How much frustration a ferromagnet on a modulated diamond lattice survives, J = (−1, J₂, −0.25, −1)

Spins 1/2 sit on an infinite diamond lattice with a periodic pattern of couplings. Its 3D cell has eight sites (A1, A2, B1, B2, C1, C2, D1, D2), and B2(0,1,0) is B2 shifted by (0,1,0) cells. Each cell's 16 bonds form four symmetry classes:
class 1, J₁ = −1: A1–B1, A1–B2, A2–B1, A2–B2(0,1,0) (making chains)
class 2, J₂ > 0: C1–D1, C1–D2(0,1,−1), C2–D1(0,−1,1), C2–D2(1,0,0) (making chains)
class 3, J₃ = −0.25: A1–D1(−1,0,0), A1–D2, A2–D1, A2–D2(1,1,0) (making chains)
class 4, J₄ = −1: B1–C1(0,0,1), B1–C2, B2–C1, B2–C2(−1,0,−1) (making chains)
H = Σ J Sᵢ·Sⱼ counts each bond once, with ħ = 1. Bound J₂*, the largest J₂ at which the fully polarized state is a ground state.

Bounds are rounded outwards (lower ones down, upper ones up). Gaps and percentages come from the printed bounds.

Let p₁, p₂, p₃, p₄ average the singlet projector Π = 1/4 − S·S by class. A cell's energy exceeds the polarized state's by 4p₁ − 4J₂p₂ + p₃ + 4p₄. Three spins obey aΠ₁₂ + bΠ₂₃ ≥ Π₁₃/(1/a + 1/b) for a, b > 0, like conductances in series. The path C1–B2–A1–B1–A2–D1 spans a class-2 bond. Sharing each ferromagnetic coupling among that path's symmetry copies gives 1/3 to each of its three class-1 bonds, 1/4 to its one class-3 bond and 1 to its one class-4 bond. So J₂* ≥ 1/(3 × 3 + 4 + 1) = 1/14.

To test magnons of long wavelength, tilt the spins by small angles proportional to u = 0, 0, −1, 0, 0, −2, 0, 4 on A1, A2, B1, B2, C1, C2, D1, D2, growing by 0, 0 and −2 per cell along the axes. A bond's Π is then proportional to (Δu)², and by class Σ(Δu)² is 2 × 1² = 2, 2 × 6² = 72, 2 × 4² = 32 and 2 × 1² = 2. So J₂* ≤ (2 + 0.25 × 32 + 2)/72 = 1/6 < 0.167.

Each of these optimized states lies below the polarized one for J₂ over its entry, by interval arithmetic.
state | J₂* ≤
two magnons over 3000 nearby relative positions, with Bloch phases (0°, 0°, 180°) per cell | 0.166
eight unentangled spins, repeated by (1,0,0) (0,1,0) (0,0,1), with p₂ = 0.13 | 0.179
one 16-site cluster, repeated by (1,0,1) (1,−1,0) (0,1,−1), with p₂ = 0.20 | 0.179
one 16-site cluster joined by four 4-site gates, repeated by (1,0,1) (1,−1,0) (0,1,−1), with p₂ = 0.27 | 0.178
A search for compact bound states of three or four magnons found none that beats one magnon.

Spread the coefficients of 4p₁ − 4J₂p₂ + p₃ + 4p₄ over a cluster to make an operator W, perhaps with added terms whose weights cancel over equivalent places. If W ≥ 0, then summing its symmetry copies shows that no state lies below the polarized one, so J₂* ≥ J₂. Here are five of 38 clusters tried with tuned weights, each the best trade-off of bound and simplicity in its size range, except IV, picked as a weaker contrast:
I, a hexagon with two of its twelve neighbours: A1, B1, C1(0,0,1), B2(0,0,1), C2(−1,0,0), D2, A2(0,−1,1), B1(−1,0,0)
II, a hexagon with three of its twelve neighbours: A1, B1, A2, D1, C1, B2, A1(1,0,0), A2(0,−1,0), C2
III, a hexagon with six of its twelve neighbours and one further site: A1, B1, A2, D1, C1, B2, A1(1,0,0), A2(0,−1,0), B2(0,1,0), C2, D1(−1,0,0), D2(1,0,0), B1(0,0,−1)
IV, a class-1 bond with its six neighbours and five further sites: A1, B1, A2, B2, C1(0,0,1), C2, D1(−1,0,0), D2, A2(−1,0,0), D2(0,1,0), A2(0,−1,0), D2(1,0,0), D1
V, a hexagon with six of its twelve neighbours and two further sites: A1, B1, C1(0,0,1), D2(0,1,0), A2(−1,0,0), D1(−1,0,0), A1(0,1,0), A2, B1(−1,0,0), B2(0,0,1), C2(−1,1,−1), B2(0,1,0), D2, C2(−1,0,0)
The table has the best J₂ at which a search by Newton's method certified each, to 0.001, with the number of free weights in brackets.
cluster | sites | equal weights | tuned weights | added pair terms | added four-site terms | gap relative to 0.166 | seconds
I | 8 | 0.055 | 0.071 (4) | 0.071 (8) | 0.071 (20) | 57% | 0.6
II | 9 | 0.045 | 0.071 (5) | 0.086 (14) | not run | 48% | 0.9
III | 13 | 0.065 | 0.090 (11) | 0.118 (32) | not run | 29% | 27
IV | 13 | 0.025 | 0.071 (10) | 0.093 (36) | not run | 44% | 62
V | 14 | 0.089 | 0.110 (14) | 0.120 (42) | not run | 28% | 33

At J₂ = 0.09, number the sites of III from 1 to 13 and share out these weights evenly:
Π, class 1, total 4: 1.172 over 1–2; 1.173 over 1–6; 0.785 over 2–3; 0.063 over 3–9; 0.807 over 6–8
Π, class 2, total −0.36: −0.191 over 4–5; −0.169 over 10–12
Π, class 3, total 1: 0.002 over 1–11; 0.382 over 3–4; 0.12 over 4–7; 0.128 over 7–12; 0.368 over 8–12
Π, class 4, total 4: 1.862 over 2–10; 1.881 over 5–6; 0.257 over 5–13
Interval Cholesky factorization proves W ≥ 0.0010 outside the polarized multiplet, where it vanishes, so J₂* ≥ 0.09.

The best lower bound is the table's entry for V with added pair terms, whose certificate isn't printed. So 0.120 ≤ J₂* ≤ 0.166. Cluster V closes 51% of the distance from 1/14 to 0.166.